LiH₃⁴⁺ as a chain of two pairs: a lower bound from the local energy of a Jastrow function, built term by term from a shortlist

Two electrons move around these fixed nuclei, with positions (x, y, z) in bohr:
  1: charge 3 at (0, 0, −0.28)
  2: charge 1 at (0, 0, 0.92)
  3: charge 1 at (0, 0, 2.72)
  4: charge 1 at (0, 0, 3.92)
E is the ground-state energy. In atomic units, without the constant repulsion between the nuclei, H = −∇²/2 + V, where ∇ acts on the coordinates of both electrons, u is the distance between them, and V is 1/u plus the sum over electrons and nuclei of −(charge)/(distance). Write Δ for ∇².
A variational calculation with many Gaussians gives −10.156, a little above E (computed). The task is to prove a lower bound without a basis set.

Terms that are alike share a coefficient, and are written as sums:
  Σ is over all the nuclei
  Σ_A is over nucleus 1
  Σ_B is over nucleus 2
  Σ_C is over nucleus 3
  Σ_D is over nucleus 4
Inside a sum, a is an electron's distance from the nucleus. So |∇a| = 1 and Δa = 2/a. Also r² = x² + y² + z². A term for one electron stands for its sum over both.
Terms for both electrons depend on u and, inside a sum, on the electrons' distances a₁ and a₂ from the nucleus, on Hylleraas's coordinates s = a₁ + a₂ and t = a₁ − a₂, and on the scalar product h of their positions measured from it. In those terms p = a₁a₂, and c is h/p, the cosine of the angle between the electrons. Then
  |∇s|² = 2, |∇t|² = 2, |∇u|² = 2, |∇h|² = (s² + t²)/2, ∇s·∇t = 0, ∇s·∇u = s(1 − c)/u, ∇s·∇h = sc, ∇t·∇u = t(1 + c)/u, ∇t·∇h = −tc, ∇u·∇h = −u, Δs = 2s/p, Δt = −2t/p, Δu = 4/u, Δh = 0.

The local energy of φ = exp(−S) is
  W = Hφ/φ = V + ΔS/2 − |∇S|²/2.
For any state ψ, integration by parts gives ⟨ψ|H − W|ψ⟩ = ∫|∇ψ − ψ∇φ/φ|²/2 ≥ 0, so E ≥ inf W (Barta's inequality). Here S must be finite inside the region. It may have cusps, but no kink across a surface, which would add a delta function to W. W is concave in the coefficients of S, so optimizing them is a convex problem with one constraint for each configuration, and only a few constraints are active. Adding a multiple of f to S changes W at the rate Δf/2 − ∇S·∇f. It can raise the best bound by at most its coefficient times the sum of these rates, weighted by the active constraints' Lagrange multipliers. Limits are for ε → 0⁺. Where W diverges, the constraint is that its leading coefficient is not negative, and the rates are those of that coefficient. The rates use the printed coefficients. Multipliers and optimized values are only computed. The multipliers add up to 1, apart from those where W diverges, and negligible ones are left out. “Proved” means that W ≥ the bound was verified for all configurations by interval arithmetic on boxes, with 1/r as a coordinate far away, and with each pole bounded through its coefficient. In six dimensions that is costly, so only the last S is proved. To keep it affordable, the optimization holds the coefficient of each pole at a nucleus above 0.036, and that of 1/u above 0.15. The proved bound is rounded down, and the gaps and the final percentage come from the printed energies.

Start with S = α Σ_A(a) + β Σ_B(a) + γ Σ_C(a) + δ Σ_D(a), a product of orbitals on all the nuclei. W's poles at the nuclei must not be negative, so α ≥ 3, β ≥ 1, γ ≥ 1 and δ ≥ 1. But far away all the ∇a are parallel, so |∇S|² tends to at least 72, and the best bound is only −36. S needs each cusp only near its own nucleus.

The first new term comes from a scan of logarithms and reciprocals of sums over the nuclei, with constants sized from the charges and the variational calculation. Every candidate in turn is added, with all the coefficients roughly optimized, and one is picked by how much of the gap to the computed E it closes, with a penalty for its length. The other candidates shown are sampled afterwards, favouring those that gain, but leaving out any that beat it or nearly tie.

Round 1. About 220 candidates are tried for a term ηf, including these:
  f = ln(5 Σ_A(exp(−1.5a)) + Σ_B(exp(−1.5a)) + Σ_C(exp(−1.5a)) + Σ_D(exp(−1.5a))).
  f = 1/Σ(1/(2 + a)), for which, with m for the sum, ∇m = Σ((−1/(2 + a)²)∇a), Δm = Σ(2/(2 + a)³ − 2/(a(2 + a)²)) and Δf = 2|∇m|²/m³ − Δm/m².
  f = ln(Σ_A(exp(−1.5a)) + Σ_B(exp(−1.5a)) + 0.7 Σ_C(exp(−1.5a)) + Σ_D(exp(−1.5a))).
  f = ln(Σ(exp(−3a))), for which, with m for the sum, ∇m = Σ((−3 exp(−3a))∇a), Δm = Σ((9 − 6/a) exp(−3a)) and Δf = Δm/m − |∇m|²/m².
  f = ln(Σ(exp(−1.5a))), for which, with m for the sum, ∇m = Σ((−1.5 exp(−1.5a))∇a), Δm = Σ((2.25 − 3/a) exp(−1.5a)) and Δf = Δm/m − |∇m|²/m².
With all the coefficients optimized again:
  f | best η | bound
  ln(5 Σ_A(exp(−1.5a)) + Σ_B(exp(−1.5a)) + Σ_C(exp(−1.5a)) + Σ_D(exp(−1.5a))) | −1.4 | −11.2
  1/Σ(1/(2 + a)) | 12 | −11.5
  ln(Σ_A(exp(−1.5a)) + Σ_B(exp(−1.5a)) + 0.7 Σ_C(exp(−1.5a)) + Σ_D(exp(−1.5a))) | −1.1 | −11.5
  ln(Σ(exp(−3a))) | −0.50 | −11.6
  ln(Σ(exp(−1.5a))) | −1.1 | −11.5
Keep ln(5 Σ_A(exp(−1.5a)) + Σ_B(exp(−1.5a)) + Σ_C(exp(−1.5a)) + Σ_D(exp(−1.5a))), so that S = α Σ_A(a) + β Σ_B(a) + γ Σ_C(a) + δ Σ_D(a) + η ln(5 Σ_A(exp(−1.5a)) + Σ_B(exp(−1.5a)) + Σ_C(exp(−1.5a)) + Σ_D(exp(−1.5a))).
Refined further, the optimum has η ≈ −1.44, δ ≈ 0.525, γ ≈ −0.523, β ≈ 0.0114 and α ≈ 0.95, and before rounding gives inf W ≈ −11.19 (computed), which leaves a gap of 1.0 to the computed E.
At the optimum, the active constraints are:
  (1) electron 1 at (0.21, 0, 0.08), 0.42 from nucleus 1; electron 2 at (−0.9, 0, −2.41), 2.3 from nucleus 1; u ≈ 2.7: multiplier 0.744
  (2) electron 1 at (0.77, 0, 0.05), 0.84 from nucleus 1; electron 2 at (−0.77, 0, 0.05), 0.84 from nucleus 1; u ≈ 1.5: multiplier 0.25
  (3) electron 1 at (0, 0, 1.26), 0.34 from nucleus 2; electron 2 at (0, 0, −0.67), 0.39 from nucleus 1; u ≈ 1.9: multiplier 0.006
  (4) electron 1 at (ε, 0, −0.28), on nucleus 1; electron 2 at (0.6, 0, −4.5), 4.3 from nucleus 1; u ≈ 4.3: εW → α − 1.45η − 3 (to three digits), multiplier 3.1

Later terms often gain nothing until others are there, so a larger search, which is not shown, first makes a shortlist. From about 270 simple terms, sized in the same way, it adds many to S, picking each to reduce the mean square of W's shortfall below a goal near the computed E. It then drops the least useful of them until nine are left, and repeats the adding and dropping twice more.
The later rounds go back to the S of round 1, and only decide in what order to add these terms, and when to stop. Each optimizes roughly with every unused one, then fully with the three that look best, and keeps the best of those. Their pairs are tried too, and the best pair is kept instead if it does clearly better and none of the three gains much alone. Only then are the pairs shown, without near-ties. A few other terms are drawn at random for comparison. They are never kept, and are left out if they nearly tie with the best of the three, or beat it.

Round 2. The shortlist has nine candidates for a term ζf, and these look best:
  f = Σ(u²/(1 + s)³), Δf = Σ(12/(1 + s)³ − 12s(1 − c)/(1 + s)⁴ − 6su²/(p(1 + s)⁴) + 24u²/(1 + s)⁵).
  f = Σ(u/(2 + s)²), Δf = Σ(4/(u(2 + s)²) − 4s(1 − c)/(u(2 + s)³) − 4su/(p(2 + s)³) + 12u/(2 + s)⁴).
  f = Σ_B(t²/(2 + s + u)²), Δf = Σ_B(4/(2 + s + u)² − 4t²/(p(2 + s + u)²) − 8t²(2 + c)/(u(2 + s + u)³) − 4st²/(p(2 + s + u)³) + 12st²(1 − c)/(u(2 + s + u)⁴) + 24t²/(2 + s + u)⁴).
Others, for comparison:
  f = ln(Σ_A(exp(−3a)) + Σ_B(exp(−3a)) + 0.1 Σ_C(exp(−3a)) + Σ_D(exp(−3a))).
  f = ln(0.03 Σ_A(exp(−3a)) + Σ_B(exp(−3a)) + Σ_C(exp(−3a)) + Σ_D(exp(−3a))).
With all the coefficients optimized again:
  f | rates at (1), (2), (3), (4) | weighted sum | best ζ | bound
  Σ(u²/(1 + s)³) | −0.40, −0.58, −0.90, −0.071 | −0.67 | −0.19 | −11.13
  Σ(u/(2 + s)²) | −0.28, −0.46, −0.50, −0.035 | −0.43 | −0.51 | −11.11
  Σ_B(t²/(2 + s + u)²) | −0.27, 0.058, −0.0039, 0 | −0.19 | −0.81 | −11.07
  ln(Σ_A(exp(−3a)) + Σ_B(exp(−3a)) + 0.1 Σ_C(exp(−3a)) + Σ_D(exp(−3a))) | 9.5, 10, 1.2, −2.9 | 0.59 | 0.098 | −11.15
  ln(0.03 Σ_A(exp(−3a)) + Σ_B(exp(−3a)) + Σ_C(exp(−3a)) + Σ_D(exp(−3a))) | 1.7, 3.1, 3.9, −1.6 | −2.9 | −0.018 | −11.16
Keep Σ_B(t²/(2 + s + u)²), so that S = α Σ_A(a) + β Σ_B(a) + γ Σ_C(a) + δ Σ_D(a) + η ln(5 Σ_A(exp(−1.5a)) + Σ_B(exp(−1.5a)) + Σ_C(exp(−1.5a)) + Σ_D(exp(−1.5a))) + ζ Σ_B(t²/(2 + s + u)²).
Refined further, the optimum has ζ ≈ −0.795, η ≈ −1.49, δ ≈ 0.695, γ ≈ −0.586, β ≈ −0.104 and α ≈ 0.884, and before rounding gives inf W ≈ −11.07 (computed), which leaves a gap of 0.91.
At the optimum, the active constraints are:
  (1) electron 1 at (0, 0, 0.08), 0.36 from nucleus 1; electron 2 at (−0.5, 0, −21.8), 22 from nucleus 1; u ≈ 22: multiplier 0.462
  (2) electron 1 at (−0.61, 0, 0.02), 0.68 from nucleus 1; electron 2 at (0.61, 0, 0.02), 0.68 from nucleus 1; u ≈ 1.2: multiplier 0.41
  (3) electron 1 at (0, 0, −0.51), 0.23 from nucleus 1; electron 2 at (0, 0, 9), 5.1 from nucleus 4; u ≈ 9.5: multiplier 0.12
  (4) electron 1 at (0, 0, −0.03), 0.25 from nucleus 1; electron 2 at (0, 0, 1.25), 0.33 from nucleus 2; u ≈ 1.3: multiplier 0.008
  (5) electron 1 at (ε, 0, −0.28), on nucleus 1; electron 2 at (10.9, 0, 9.7), 12 from nucleus 4; u ≈ 15: εW → α − 1.45η − 3 (to three digits), multiplier 2.7

Round 3. The shortlist has eight candidates for a term κf, and these look best:
  f = Σ_A(u²/(0.5 + s)²), Δf = Σ_A(12/(0.5 + s)² − 8s(1 − c)/(0.5 + s)³ − 4su²/(p(0.5 + s)³) + 12u²/(0.5 + s)⁴).
  f = Σ(u/(2 + s)²).
  f = Σ(u²/(1 + s)³).
Others, for comparison:
  f = ln(Σ_A(exp(−3a)) + Σ_B(exp(−3a)) + Σ_C(exp(−3a)) + 5 Σ_D(exp(−3a))).
  f = Σ(t²/((1 + s)²(1 + u))), Δf = Σ(4/((1 + s)²(1 + u)) − 4t²/(p(1 + s)²(1 + u)) − 4t²(2 + c)/(u(1 + s)²(1 + u)²) + 4t²/((1 + s)²(1 + u)³) − 4st²/(p(1 + s)³(1 + u)) + 4st²(1 − c)/(u(1 + s)³(1 + u)²) + 12t²/((1 + s)⁴(1 + u))).
With all the coefficients optimized again:
  f | rates at (1), (2), (3), (4), (5) | weighted sum | best κ | bound
  Σ_A(u²/(0.5 + s)²) | −0.24, −1.3, −0.82, 1.9, −0.12 | −1.1 | −0.076 | −11.04
  Σ(u/(2 + s)²) | −0.023, −0.53, 0.056, 0.00059, −0.0063 | −0.24 | −0.34 | −11.01
  Σ(u²/(1 + s)³) | −0.043, −0.62, 0.027, 0.038, −0.011 | −0.30 | −0.21 | −11.03
  ln(Σ_A(exp(−3a)) + Σ_B(exp(−3a)) + Σ_C(exp(−3a)) + 5 Σ_D(exp(−3a))) | 9.5, 8.6, 5.5, −3.7, −2.9 | 0.72 | 0.068 | −11.04
  Σ(t²/((1 + s)²(1 + u))) | −0.021, 0.28, 0.089, −0.028, −0.015 | 0.075 | no gain (meaning under about 1% of what is left to gain)
Keep Σ(u/(2 + s)²), so that S = α Σ_A(a) + β Σ_B(a) + γ Σ_C(a) + δ Σ_D(a) + η ln(5 Σ_A(exp(−1.5a)) + Σ_B(exp(−1.5a)) + Σ_C(exp(−1.5a)) + Σ_D(exp(−1.5a))) + ζ Σ_B(t²/(2 + s + u)²) + κ Σ(u/(2 + s)²).
Refined further, the optimum has κ ≈ −0.34, ζ ≈ −0.693, η ≈ −1.51, δ ≈ 0.311, γ ≈ −0.236, β ≈ −0.085 and α ≈ 0.852, and before rounding gives inf W ≈ −11.01 (computed), which leaves a gap of 0.85.
The search went on, but no later round gained much on its own, so the rest of the shortlist is left unused, although the whole of it had given a higher bound.

With the coefficients rounded one at a time, optimizing the rest again, and with room left for the interval arithmetic,
  S = 0.86 Σ_A(a) − 0.11 Σ_B(a) − 0.3 Σ_C(a) + 0.4 Σ_D(a) − 1.5 ln(5 Σ_A(exp(−1.5a)) + Σ_B(exp(−1.5a)) + Σ_C(exp(−1.5a)) + Σ_D(exp(−1.5a))) − 0.8 Σ_B(t²/(2 + s + u)²) − 0.3 Σ(u/(2 + s)²)
is proved to give E ≥ −11.08. Without the electrons' repulsion the energy would be −11.856 (computed), so the bound recovers about 46% of what the repulsion adds.